Casimir bounds for a Heisenberg magnet in a field on a graph of five sites and five bonds

Site i has spin sᵢ and spin vector Sᵢ (ħ = 1). Enclose the lowest eigenvalue E₀ of
  (a) H = 3S₁·S₂ + 3S₁·S₃ + 3S₂·S₃ + S₃·S₄ + S₄·S₅ − 6Σᵢ Sᵢᶻ, with all spins 1
  (b) H = S₁·S₂ + S₁·S₃ + S₂·S₃ + 2S₃·S₄ + 2S₄·S₅ − 4Σᵢ Sᵢᶻ, with all spins 1

(a) Giving each term its own lowest eigenvalue, E₀ ≥ −52. Larger blocks can do better, and the addition of angular momenta solves some of them.

If the spins of two groups of sites add up to p ≥ q, the scalar product of their spin vectors is at least −q(p + 1). Two groups of sites whose spins add up to p and q have, at total spin S, a scalar product of at least [S(S+1) − p(p+1) − q(q+1)]/2. When a block's field μ equals one of its allowed values of S, S(S+1)/2 − μS is least there. Allowing single bonds to take shares of the field, write H as the sum of the left sides in
  (3/2)(−S₄·S₅) ≥ −3/2
  −S₅ᶻ ≥ −1
  (5/2)[S₁·S₂ − (S₁ + S₂)ᶻ] ≥ (5/2)[(2 − 2·2)/2 − 1] = −5
  (1/2)[S₁·S₂ − 2(S₁ + S₂)ᶻ] ≥ (1/2)[(6 − 2·2)/2 − 4] = −3/2
  (1/2)S₁·S₃ ≥ −(1/2)·1·2 = −1
  (5/2)[S₁·S₃ − (S₁ + S₃)ᶻ] ≥ −5
  (1/2)S₂·S₃ ≥ −1
  (5/2)[S₂·S₃ − (S₂ + S₃)ᶻ] ≥ −5
  S₃·S₄ − (S₃ + S₄)ᶻ ≥ (2 − 2·2)/2 − 1 = −2
  (5/2)[S₄·S₅ − 2(S₄ + S₅)ᶻ] ≥ (5/2)[(6 − 2·2)/2 − 4] = −15/2
The shared terms add up: −3/2 + 5/2 = 1 for S₄·S₅; −1 − (5/2)·2 = −6 for S₅ᶻ, S₄ᶻ; 5/2 + 1/2 = 3 for S₁·S₂; −5/2 − (1/2)·2 − 5/2 = −6 for S₁ᶻ, S₂ᶻ; 1/2 + 5/2 = 3 for S₁·S₃, S₂·S₃; −5/2 − 5/2 − 1 = −6 for S₃ᶻ. So E₀ ≥ −61/2 = −30.5.

Allowing stars (a site with some of its neighbours), write H as the sum of the left sides in
  −S₄·S₅ ≥ −1
  2(−S₅ᶻ) ≥ −2
  3[S₁·S₂ − (S₁ + S₂)ᶻ] ≥ 3[(2 − 2·2)/2 − 1] = −6
  2[S₁·S₃ − (S₁ + S₃)ᶻ] ≥ 2[(2 − 2·2)/2 − 1] = −4
  2[S₂·S₃ − (S₂ + S₃)ᶻ] ≥ −4
  2[S₄·S₅ − 2(S₄ + S₅)ᶻ] ≥ 2[(6 − 2·2)/2 − 4] = −6
  (1/2)S₃·(S₁ + S₂) ≥ −(1/2)·1·3 = −3/2
  (1/2)[S₃·(S₁ + S₄) − 2(S₁ + S₃ + S₄)ᶻ] ≥ (1/2)[(6 − 2 − 6)/2 − 4] = −5/2
  (1/2)[S₃·(S₂ + S₄) − 2(S₂ + S₃ + S₄)ᶻ] ≥ −5/2
Here −1 + 2 = 1 for S₄·S₅; −2 − 2·2 = −6 for S₅ᶻ; −3 − 2 − (1/2)·2 = −6 for S₁ᶻ, S₂ᶻ; 2 + 1/2 + 1/2 = 3 for S₁·S₃, S₂·S₃; −2 − 2 − (1/2)·2 − (1/2)·2 = −6 for S₃ᶻ; −2·2 − (1/2)·2 − (1/2)·2 = −6 for S₄ᶻ; 1/2 + 1/2 = 1 for S₃·S₄. So E₀ ≥ −59/2 = −29.5.

Over all pairs of a group with total spin S, Σ Sᵢ·Sⱼ = [S(S+1) − Σ sᵢ(sᵢ+1)]/2. Allowing fully connected groups, write H as the sum of the left sides in
  −S₄·S₅ ≥ −1
  2(−S₅ᶻ) ≥ −2
  (1/2)[S₁·S₂ − 2(S₁ + S₂)ᶻ] ≥ −3/2
  2[S₄·S₅ − 2(S₄ + S₅)ᶻ] ≥ −6
  (1/2)[S₃·(S₁ + S₄) − 2(S₁ + S₃ + S₄)ᶻ] ≥ −5/2
  (1/2)[S₃·(S₂ + S₄) − 2(S₂ + S₃ + S₄)ᶻ] ≥ −5/2
  S₁·S₂ + S₁·S₃ + S₂·S₃ − (S₁ + S₂ + S₃)ᶻ ≥ (2 − 3·2)/2 − 1 = −3
  (3/2)[S₁·S₂ + S₁·S₃ + S₂·S₃ − 2(S₁ + S₂ + S₃)ᶻ] ≥ (3/2)[(6 − 3·2)/2 − 4] = −6
Here −1 + 2 = 1 for S₄·S₅; −2 − 2·2 = −6 for S₅ᶻ; 1/2 + 1 + 3/2 = 3 for S₁·S₂, S₁·S₃, S₂·S₃; −(1/2)·2 − (1/2)·2 − 1 − (3/2)·2 = −6 for S₁ᶻ, S₂ᶻ, S₃ᶻ; −2·2 − (1/2)·2 − (1/2)·2 = −6 for S₄ᶻ; 1/2 + 1/2 = 1 for S₃·S₄. So E₀ ≥ −49/2 = −24.5.

For an upper bound, take the state with
  S₁ + S₂ (spin 2) and S₃ coupled to spin 1 up, with scalar product −3 and ⟨S₁ᶻ⟩ = ⟨S₂ᶻ⟩ = 3/4, ⟨S₃ᶻ⟩ = −1/2
  S₄ᶻ = S₅ᶻ = 1
In a group of sites at its largest spin p, Sᵢ acts as sᵢ/p times the group's spin, and an inner bond gives sᵢsⱼ. The moments follow from a rule: if spins p and q are coupled to total spin S with Sᶻ = S, the first has the mean z component [S(S+1) + p(p+1) − q(q+1)]/(2S + 2). A bond between separate factors of the state gives ⟨Sᵢᶻ⟩⟨Sⱼᶻ⟩. This gives ⟨H⟩ = 3 + 3·(−3/2) + 3·(−3/2) − 1/2 + 1 − 6·3 = −47/2 = −23.5.

Hence −24.5 ≤ E₀ ≤ −23.5, a gap of 4.3% of the trial energy's depth below the spectrum's mean (at 0). Numerically (uncertified) E₀ ≈ −23.7370, so the lower bound has 76% of the slack.

(b) Term by term, E₀ ≥ −34.

Allowing single bonds to take shares of the field, write H as the sum of the left sides in
  S₁·S₂ − 2(S₁ + S₂)ᶻ ≥ (6 − 2·2)/2 − 4 = −3
  S₁·S₃ − 2(S₁ + S₃)ᶻ ≥ −3
  S₂·S₃ − 2(S₂ + S₃)ᶻ ≥ −3
  2S₃·S₄ ≥ −2·1·2 = −4
  2[S₄·S₅ − 2(S₄ + S₅)ᶻ] ≥ −6
Here −1·2 − 1·2 = −4 for S₁ᶻ, S₂ᶻ, S₃ᶻ; −2·2 = −4 for S₄ᶻ, S₅ᶻ. So E₀ ≥ −19.

Allowing stars, write H as the sum of the left sides in
  S₁·S₂ − 2(S₁ + S₂)ᶻ ≥ −3
  S₃·S₄ ≥ −1·2 = −2
  S₄·S₅ − 2(S₄ + S₅)ᶻ ≥ −3
  S₃·(S₁ + S₂) − 2(S₁ + S₂ + S₃)ᶻ ≥ (6 − 2 − 6)/2 − 4 = −5
  S₄·(S₃ + S₅) − 2(S₃ + S₄ + S₅)ᶻ ≥ −5
Here −1·2 − 1·2 = −4 for S₁ᶻ, S₂ᶻ, S₄ᶻ, S₅ᶻ, S₃ᶻ; 1 + 1 = 2 for S₃·S₄, S₄·S₅. So E₀ ≥ −18. Allowing fully connected groups gains nothing.

For an upper bound, take the state with
  S₄ and S₃ + S₅ (spin 2) coupled to spin 1 up, with scalar product −3 and ⟨S₃ᶻ⟩ = ⟨S₅ᶻ⟩ = 3/4, ⟨S₄ᶻ⟩ = −1/2
  S₁ᶻ = S₂ᶻ = 1
This gives ⟨H⟩ = 1 + 3/4 + 3/4 + 2·(−3/2) + 2·(−3/2) − 4·3 = −31/2 = −15.5.

Hence −18 ≤ E₀ ≤ −15.5, a gap of 16% of the trial energy's depth below the spectrum's mean (at 0). Numerically E₀ ≈ −16.1602, so the lower bound has 74% of the slack.